Lower bounds from smaller clusters, for charges (+3, +1, −3, −1) of masses (∞, 3, 1.5, 1) in a plane

Four point charges move in a continuous plane, with H = Σ pᵢ²/2mᵢ + Σᵢ<ⱼ qᵢqⱼ/rᵢⱼ and ħ = 1. Particles 1 to 4 have charges +3, +1, −3, −1 and masses ∞, 3, 1.5, 1. E is the bottom of the spectrum. Labels such as 13 name groups of particles. Bound E by splitting H.

Bounds are rounded outwards (lower ones down, upper ones up). Gaps, and percentages of them, come from the printed numbers.

If H is split into pieces, E is at least the sum of their ground energies. An attraction −g/r with kinetic energy νk²/2, where the momentum k is conjugate to the separation, has the ground energy −2g²/ν. An isolated pair has ν = 1/mᵢ + 1/mⱼ:
attracting pairs | g | ν | energy alone
13 | 9 | 2/3 | −243
14 | 3 | 1 | −18
23 | 3 | 1 | −18
24 | 1 | 4/3 | −1.5

Drop the repulsions (12, 34) and divide each particle's kinetic energy equally among its attractions. Rounded down, the pairs get ν₁₃ = 1/3; ν₁₄ = ν₂₃ = 0.5; ν₂₄ = 2/3, so E ≥ −2[81/(1/3) + 2 × 9/0.5 + 1/(2/3)] = −561.00. Better, particle 2 gives all to 23; 3 gives all to 13; 4 gives 0.75 to 14 and 0.25 to 24. Then ν₁₃ = 2/3; ν₁₄ = 0.75; ν₂₃ = 1/3; ν₂₄ = 0.25, and E ≥ −2[81/(2/3) + 9/0.75 + 9/(1/3) + 1/0.25] = −329.00.

Any combination Σcₙpₙ with cⱼ − cᵢ = 1 (and c₁ = 0) is conjugate to the separation of i and j. A semidefinite program picks
k₁₃ = 0.11p₂ + p₃ + 0.01p₄, ν₁₃ = 0.647
k₁₄ = 0.03p₂ + p₄, ν₁₄ = 0.806
k₂₃ = −0.81p₂ + 0.19p₃ − 0.07p₄, ν₂₃ = 0.47
k₂₄ = −0.21p₂ − 0.01p₃ + 0.79p₄, ν₂₄ = 0.298
To three decimals, Σνk² is 0.33p₂² + 0.664p₃² + 0.994p₄² − 0.001p₂·p₃ + 0.004p₂·p₄ − 0.004p₃·p₄, and twice the kinetic energy is 0.333p₂² + 0.667p₃² + p₄². Unrounded, the latter minus the former is positive semidefinite. So E ≥ −2[81/0.647 + 9/0.806 + 9/0.47 + 1/0.298] ≥ −317.73.

A triple can also keep part of a repulsion. Each takes a positive part of the kinetic form, which fixes its three ν (rounded here, with their shares of the isolated values; the rest of each is spent in triples that lack that pair). Its energy is at least inf (hφ)/φ for its Hamiltonian h and any φ > 0 (Barta). Here log φ is a polynomial of 255 terms in compactified distances, and Bernstein expansions verify the infimum. With optimized shares:
134: potential −2.88/r₁₃ − 3/r₁₄ + 3/r₃₄, with ν₁₃ = 0.2130 (32%), ν₁₄ = 0.3906 (39%), ν₃₄ = 0.4972 (30%). Its pair 13 alone would have −77.88, and the triple is above −78.246.
234: potential −0.07/r₂₄, with ν₂₃ = 0.00863 (0.86%), ν₂₄ = 0.08407 (6.3%), ν₃₄ = 0.03883 (2.3%). With one attraction only, the hydrogenic formula in the unrounded ν puts it above −0.117.
123: potential −6.12/r₁₃ − 3/r₂₃ + 3/r₁₂, with ν₁₃ = 0.4537 (68%), ν₂₃ = 0.6592 (66%), ν₁₂ = 0.1262 (38%). Its pair 13 alone would have −165.1, and the triple is above −165.743.
124: potential −0.93/r₂₄, with ν₁₄ = 0.515 (52%), ν₂₄ = 1.117 (84%), ν₁₂ = 0.115 (35%). With one attraction only, the hydrogenic formula in the unrounded ν puts it above −1.549.
So E ≥ −78.246 − 0.117 − 165.743 − 1.549 ≥ −245.66.

From above, 200 correlated Gaussians give E ≤ −244.50, in ball arithmetic. Relative to that energy:
pieces | E ≥ | gap | seconds
pairs, equal shares | −561.00 | 129% | –
pairs, tuned shares | −329.00 | 35% | –
pairs, mixed momenta | −317.73 | 30% | 0.04
triples | −245.66 | 0.47% | 27
Thus −245.66 ≤ E ≤ −244.50, from the row for triples. Triples close 98% of the gap that pairs leave.

The rest is uncertified. The triples' own trial energies add up to −244.67, so up to about 85% of their gap comes from bounding them, and the rest from the splitting. With the repulsions dropped, the best triples would give about −310. In the Gaussian state the repulsion is 1.89 (12) and 1.79 (34), or 5.0% of the pairs' gap of 73.23. Each triple's mean in that state exceeds its bound. The last column is the loss, relative to |E|, of the best splitting without that triple and its copies.
triple | mean | excess, over all copies | loss without it
134 | −77.748 | 0.498 | 7.4%
234 | −0.115 | 0.002 | under 0.5%
123 | −165.112 | 0.631 | 17%
124 | −1.528 | 0.021 | under 0.5%

The relaxations' optimal ⟨1/r⟩, beside the Gaussian state's:
pairs | coupling | pairs' optimum | triples' optimum | Gaussians
12 | +3 | dropped | 1.3 | 0.630
13 | −9 | 55.6 | 54 | 54.0
14 | −3 | 14.9 | 1.1 | 0.600
23 | −3 | 25.5 | 1.4 | 0.638
24 | −1 | 13.4 | 3.3 | 3.00
34 | +3 | dropped | 0.96 | 0.595